Quantum Max Cut on a graph with 7 vertices and 9 edges

On 7 qubits, hᵢⱼ = (1 − SWAPᵢⱼ)/2 projects on a singlet. Bound the top eigenvalue λ of Σ hᵢⱼ over the 9 edges 1–2, 2–3, 2–5, 3–4, 3–5, 4–5, 4–6, 5–6, 6–7.

Bounds are rounded outwards (lower ones down, upper ones up). Percentages come from the printed bounds, and the share of λ that the matching achieves is rounded down.

Any state's score bounds λ from below. A maximum cut, {1,4,5,7} | {2,3,6}, misses 2–3, 4–5, and scores 7/2 as a product state. Singlets on the matching 2–5, 3–4, 6–7 leave 1/4 on the other edges, and score 3 + 6/4 = 4.5.

From above, a star of d edges has Σh ≤ (d+1)/2, so the positive parts of 2⟨h⟩ − 1 form a fractional matching. Its dual, yᵢ + yⱼ ≥ 1 with y = 1 on {2,6} and 1/2 on {3,4,5} (0 elsewhere), gives λ ≤ (9 + 3.5)/2 = 6.25.

Squares of Hermitian operators are nonnegative, and expand by h² = h and {hᵢⱼ, hᵢₖ} = (hᵢⱼ + hᵢₖ − hⱼₖ)/2. Images are under (1 7)(2 6)(3 4).
  (8 − 5h₁₂ − 4(h₂₃ + h₂₅))² = 64 − 35h₁₂ − 30(h₂₃ + h₂₅) − 10(h₁₃ + h₁₅) − 8h₃₅, weight 2, 2 images
  (9 − 5(h₁₂ + h₂₅) − 4h₂₃)² = 81 − 42.5(h₁₂ + h₂₅) − 36h₂₃ − 10(h₁₃ + h₃₅) − 12.5h₁₅, weight 5, 2 images
  (7 − 3(h₂₃ + h₃₅) − 5h₃₄)² = 49 − 21(h₂₃ + h₃₅) − 30h₃₄ − 7.5(h₂₄ + h₄₅) − 4.5h₂₅, weight 2, 2 images
  (3 − 2(h₃₄ + h₃₅ + h₄₅))² = 9 − 6(h₃₄ + h₃₅ + h₄₅), weight 27
The weighted sum is ≥ 0, with constant 2×2×64 + 2×5×81 + 2×2×49 + 27×9 = 1505. Dropping non-edges, each coefficient of −h should reach 282:
  1–2, 6–7: 2×35 + 5×42.5 = 282.5
  2–3, 4–6: 2×30 + 5×36 + 2×21 = 282
  2–5, 5–6: 2×30 + 5×42.5 + 2×4.5 = 281.5, short by 0.5 each
  3–4: 2×2×30 + 27×6 = 282
  3–5, 4–5: 2×8 + 5×10 + 2×21 + 2×7.5 + 27×6 = 285
Since h ≤ 1, λ ≤ (1505 + 1)/282 < 5.3405.

Diagonalization certifies 5.10664 ≤ λ ≤ 5.10665. Measured from the lower end, the stars are 22% off and these squares 4.6%. At level k of a hierarchy, a semidefinite program finds the best sum of squares of degree-k polynomials in Paulis or swaps:
  Pauli level 1 (12 moments): λ ≤ 6.6484, 30% off
  swap level 1 (69 moments): λ ≤ 5.1719, 1.3% off
  Pauli level 2 (69 moments): λ ≤ 5.1185, 0.23% off
  swap level 2 (125 moments, 0.8 s): λ ≤ 5.10665, <0.001% off

Uncertified ⟨h⟩ at swap level 1 (in brackets, the top eigenstate), for one edge of each symmetry class: 0.80 (0.81) on 1–2, 0.47 (0.44) on 2–3, 0.57 (0.57) on 2–5, 0.87 (0.90) on 3–4, 0.31 (0.28) on 3–5.

Total spin 7/2 scores 0. For each lower total spin S, the top eigenvalue, and its bound from swap level 1 with ⟨hS²⟩ = S(S+1)⟨h⟩ imposed:
  S = 5/2, irrep [6,1], dimension 7 − 1 = 6: x/2 ≈ 2.599, where x³ − 10x² + 29x − 21 = 0; bound 2.600
  S = 3/2, irrep [5,2], dimension 21 − 7 = 14: 4.202; bound 4.280
  S = 1/2, irrep [4,3], dimension 35 − 21 = 14: 5.107; bound 5.171
Only S = 1/2 has a bound reaching λ.

By the printed squares alone, the matching achieves 4.5/5.3405 ≥ 84.2% of λ.